Ternary alloy on the bcc lattice: how to share the energy among clusters

The infinite bcc lattice consists of the integer points (x, y, z) with all three coordinates even or all odd, with metric R² = x² + y² + z². Each site holds an atom X, Y or Z. An X or Y has the energy −μ, and a pair of them has V, labelled by its symmetry class and species. Z has no energy.

class | R² | example | pairs per site
1 | 3 | (0,0,0) to (1,1,1) | 4

Bound the ground-state energy per site, E₀, for (V₁_XX, V₁_YY, V₁_XY, μ_X, μ_Y) = (3, 1, 3, 8, 2), (3, 1, −1, 3, 2) and (5, 4, 2, 3, 10).

With θ and P the fractions of sites and of ordered pairs that hold those species, the energy per site is E = 4V₁_XX P₁_XX + 4V₁_YY P₁_YY + 8V₁_XY P₁_XY − μ_X θ_X − μ_Y θ_Y. If a cluster's energy ε averages to E over its symmetry images, then E₀ ≥ min ε. Equal shares divide each coefficient by the number of such terms in the cluster. Optimized shares, from a linear program, move weight between terms that are congruent under the lattice's symmetries. Consistent marginals also allow differences of congruent products that are not in H, which average to zero too. Every bound is checked exactly on all states. The clusters need not be nested, and a site's letter also stands for its value.

sites | cluster | terms in θ_X, θ_Y, P₁_XX, P₁_YY, P₁_XY | states up to symmetry
4 | a (0,0,0), b (2,0,0), c (1,−1,1), d (1,1,1) | 4, 4, 4, 4, 8 | 21
5 | a (0,0,0), b (2,2,0), c (1,1,1), d (2,0,2), e (0,2,2) | 5, 5, 4, 4, 8 | 45
6 | a (1,1,−1), b (0,0,0), c (2,0,0), d (0,2,0), e (2,2,0), f (1,1,1) | 6, 6, 8, 8, 16 | 126
8 | a (1,1,−1), b (0,0,0), c (2,0,0), d (0,2,0), e (1,−1,1), f (−1,1,1), g (1,1,1), k (0,0,2) | 8, 8, 13, 13, 26 | 771

The 4-site cluster can be checked by hand. The table below lists its states up to symmetry, with their sums of the terms in θ_X, θ_Y, P₁_XX, P₁_YY, P₁_XY, and their energies.
For (3, 1, 3, 8, 2), equal shares for (θ_X, θ_Y, P₁_XX, P₁_YY, P₁_XY) are (−2, −1/2, 3, 1, 3), which gives ε₁ ≥ −4.
For (3, 1, −1, 3, 2), equal shares are (−3/4, −1/2, 3, 1, −1), which gives ε₂ ≥ −13/2.
For (5, 4, 2, 3, 10), equal shares are (−3/4, −5/2, 5, 4, 2), which gives ε₃ ≥ −5.

abcd | sums of its terms | 2ε₁ | 4ε₂ | 4ε₃
ZZZZ | 0, 0, 0, 0, 0 | 0 | 0 | 0
ZZZX | 1, 0, 0, 0, 0 | −4 | −3 | −3
ZZZY | 0, 1, 0, 0, 0 | −1 | −2 | −10
ZZXX | 2, 0, 0, 0, 0 | −8 | −6 | −6
ZZXY | 1, 1, 0, 0, 0 | −5 | −5 | −13
ZZYY | 0, 2, 0, 0, 0 | −2 | −4 | −20
ZXZX | 2, 0, 1, 0, 0 | −2 | 6 | 14
ZXZY | 1, 1, 0, 0, 1 | 1 | −9 | −5
ZXXX | 3, 0, 2, 0, 0 | 0 | 15 | 31
ZXXY | 2, 1, 1, 0, 1 | 3 | 0 | 12
ZXYY | 1, 2, 0, 0, 2 | 6 | −15 | −7
ZYZY | 0, 2, 0, 1, 0 | 0 | 0 | −4
ZYXX | 2, 1, 0, 0, 2 | 3 | −16 | 0
ZYXY | 1, 2, 0, 1, 1 | 2 | −7 | 1
ZYYY | 0, 3, 0, 2, 0 | 1 | 2 | 2
XXXX | 4, 0, 4, 0, 0 | 8 | 36 | 68
XXXY | 3, 1, 2, 0, 2 | 11 | 5 | 37
XXYY | 2, 2, 0, 0, 4 | 14 | −26 | 6
XYXY | 2, 2, 1, 1, 2 | 10 | −2 | 26
XYYY | 1, 3, 0, 2, 2 | 9 | −9 | 15
YYYY | 0, 4, 0, 4, 0 | 4 | 8 | 24

For (3, 1, 3, 8, 2), take species X where x ≡ 0 mod 2; otherwise species Z (2-site cell). Its moments (θ_X, θ_Y, P₁_XX, P₁_YY, P₁_XY) are (1/2, 0, 0, 0, 0), so E₀ ≤ −4. The table gives a lowest state of each cluster under equal shares, and its lower bounds. Gaps, in brackets, are relative to the ordering energy (a uniformly random configuration’s energy minus this one’s), 10/9 + 4 = 46/9. Consistent marginals gain nothing over optimized shares on these clusters. An entry “same” repeats the bound to its left.

sites | lowest state | equal | optimized
4 | ZZXX | −4 | same
5 | XXZXX | −32/5 (47%) | −4
6 | ZXXXXZ | −16/3 (26%) | −4
8 | ZXXXZZZX | −4 | same

So E₀ = −4. On 5 sites equal shares pick XXZXX, which, averaged over the cluster's symmetries, gives ⟨cˣ⟩ = 0 but ⟨aˣ⟩ = 1 (aˣ is 1 if a holds X, and otherwise 0), although these are congruent.

For (3, 1, −1, 3, 2), take species Y where x ≡ 0 mod 2; otherwise species X (2-site cell). Its moments are (1/2, 1/2, 0, 0, 1/2), so E₀ ≤ −13/2. Gaps, in brackets, are relative to the ordering energy, −7/9 + 13/2 = 103/18. Consistent marginals gain nothing over optimized shares on these clusters.

sites | lowest state | equal | optimized
4 | XXYY | −13/2 | same
5 | XXYXX | −34/5 (5.2%) | −13/2
6 | YXXXXY | −20/3 (2.9%) | −13/2
8 | XYYYXXXY | −13/2 | same

So E₀ = −13/2. On 5 sites equal shares pick XXYXX, which gives ⟨aˣcʸ⟩ = 1 but ⟨aʸcˣ⟩ = 0.

For (5, 4, 2, 3, 10), take species Y where x ≡ 0 mod 2; otherwise species Z (2-site cell). Its moments are (0, 1/2, 0, 0, 0), so E₀ ≤ −5. Gaps, in brackets, are relative to the ordering energy, 13/9 + 5 = 58/9. Consistent marginals gain nothing over optimized shares on these clusters.

sites | lowest state | equal | optimized
4 | ZZYY | −5 | same
5 | YYZYY | −8 (47%) | −5
6 | ZYYYYZ | −20/3 (26%) | −5
8 | ZYYYZZZY | −5 | same

So E₀ = −5. On 5 sites equal shares pick YYZYY, which gives ⟨cʸ⟩ = 0 but ⟨aʸ⟩ = 1.

The linear programs for the two largest clusters took 0.06 s on 6 sites and 0.3 s on 8 sites.